The saturation field of the spin-(½, 1, 1) Heisenberg diamond chain with bonds between its nodes

Each cell n ∈ ℤ has spins aₙ, bₙ and cₙ of lengths ½, 1 and 1 (ħ = 1), and

H = H₀ − h Sᶻ_total, with H₀ = Σₙ [−aₙ·bₙ − aₙ·cₙ − bₙ·aₙ₊₁ − cₙ·aₙ₊₁ + bₙ·cₙ + 2 aₙ·aₙ₊₁].

Bracket h_sat, the least h at which the polarized state is a ground state.

Bounds and percentage ranges are rounded outwards (lower ends down, upper ends up). Excesses come from the printed numbers.

The polarized state has ⟨H₀⟩ = −4 × 1/2 + 1 + 2 × 1/4 = −0.5 per cell. A magnon (one spin lowered by a step) of momentum k costs an eigenvalue of h + T, where the Hermitian matrix T has

T_aa = 2 + 2 cos k, T_bb = 0, T_cc = 0, T_ab = −0.5√2 (1 + e^(−ik)), T_ac = −0.5√2 (1 + e^(−ik)), T_bc = 1.

With u = cos k, det(h + T) = h(h − 1)(h + 2u + 3). The largest root in h is the same at every k (a flat band). Below it a magnon lowers the energy, so h_sat ≥ h₁ = 1.

For each spin let ν = s − Sᶻ and β = S⁺/√(2s). Then, summing the quadratic form over sites, H = const + β†(h + T)β + V, with

V = Σₙ [−ν(aₙ)ν(bₙ) − ν(aₙ)ν(cₙ) − ν(bₙ)ν(aₙ₊₁) − ν(cₙ)ν(aₙ₊₁) + ν(bₙ)ν(cₙ) + 2 ν(aₙ)ν(aₙ₊₁) + h ν(bₙ)(ν(bₙ) − 1)/2 + h ν(cₙ)(ν(cₙ) − 1)/2].

Magnons attract through ν(aₙ)ν(bₙ), ν(aₙ)ν(cₙ), ν(bₙ)ν(aₙ₊₁) and ν(cₙ)ν(aₙ₊₁), so h₁ might not suffice.

N magnons that change H₀ by E prove h_sat ≥ −E/N. A site named twice is lowered twice. On Bloch sums of the magnon pairs b₁b₂, b₁c₂, c₁b₂ and c₁c₂ with momentum 0, H₀ changes by [[0, 1, 1, 0], [1, 0, 0, 1], [1, 0, 0, 1], [0, 1, 1, 0]], with lowest level at most −1.9999, so h_sat ≥ 0.9999, not yet above h₁. Each row below limits the span from the first magnon to the last, in sites ordered a₁, b₁, c₁, a₂, …, which cramps the larger N.

N | greatest span | states | momentum | mean span | h_sat ≥ | above h₁?
2 | 48 | 146 | 0 | 30.1 | 0.9999 | no
3 | 24 | 924 | 0 | 3.7 | 1.0895 | yes
4 | 12 | 1072 | 0 | 6.3 | 1.1373 | yes
5 | 8 | 763 | 0 | 6.1 | 1.0757 | yes
6 | 6 | 332 | 0 | 5.5 | 0.8502 | no

The four magnons favour b₁a₂b₂c₃ (5.0%), b₁a₂c₂c₃ (5.0%) and b₁b₂a₃c₃ (5.0%), with the rest spread over other configurations. A matrix-product state of bond dimension 16 has ⟨H₀⟩ ≤ −1.97163 and ⟨Sᶻ⟩ ≥ 1.22835 per cell, which gives h_sat ≥ (−0.5 + 1.97163)/(2.5 − 1.22835) ≥ 1.1572.

From above, H is the sum of the translates of

K = −a₁·b₁ − a₁·c₁ − b₁·a₂ − c₁·a₂ + b₁·c₁ + 2 a₁·a₂ − h[(1/2) (aᶻ₁ + aᶻ₂) + bᶻ₁ + cᶻ₁],

whose polarized state lies below all its states with 1, 2, 3 and 4 magnons beyond h ≈ 1.000, 1.3333, 1.200 and 0.571 respectively (no larger number needs more than the highest of these), so h_sat ≤ 1.334. Longer runs of sites, and added terms that cancel between translates, give these upper bounds:

best cluster tried of each length | equal shares | best terms added | excess over 1.1572 | time
a₁…a₂ | 1.334 | 1.334 | 15% | 0.08 s
a₁…b₂ | 1.799 | 1.334 | 15% | 0.2 s
a₁…c₂ | 1.50001 | 1.334 | 15% | 0.3 s
a₁…a₃ | 1.288 | 1.25001 | 8.0% | 0.8 s

So 1.1572 ≤ h_sat ≤ 1.25001, which exceeds h₁ by 15.7 to 25.1%. The lower bound comes from the matrix-product state, and the upper from the row a₁…a₃, by separate certificates that are not printed.

With coupling g on aₙ·aₙ₊₁, the cluster a₁…a₃ confirms each h₁ as h_sat to 0.00001:

g | h₁ | reached at
0.5 | 1 | every k
1 | 1 | every k
3 | 2 | k = π
4 | 4 | k = π
6 | 8 | k = π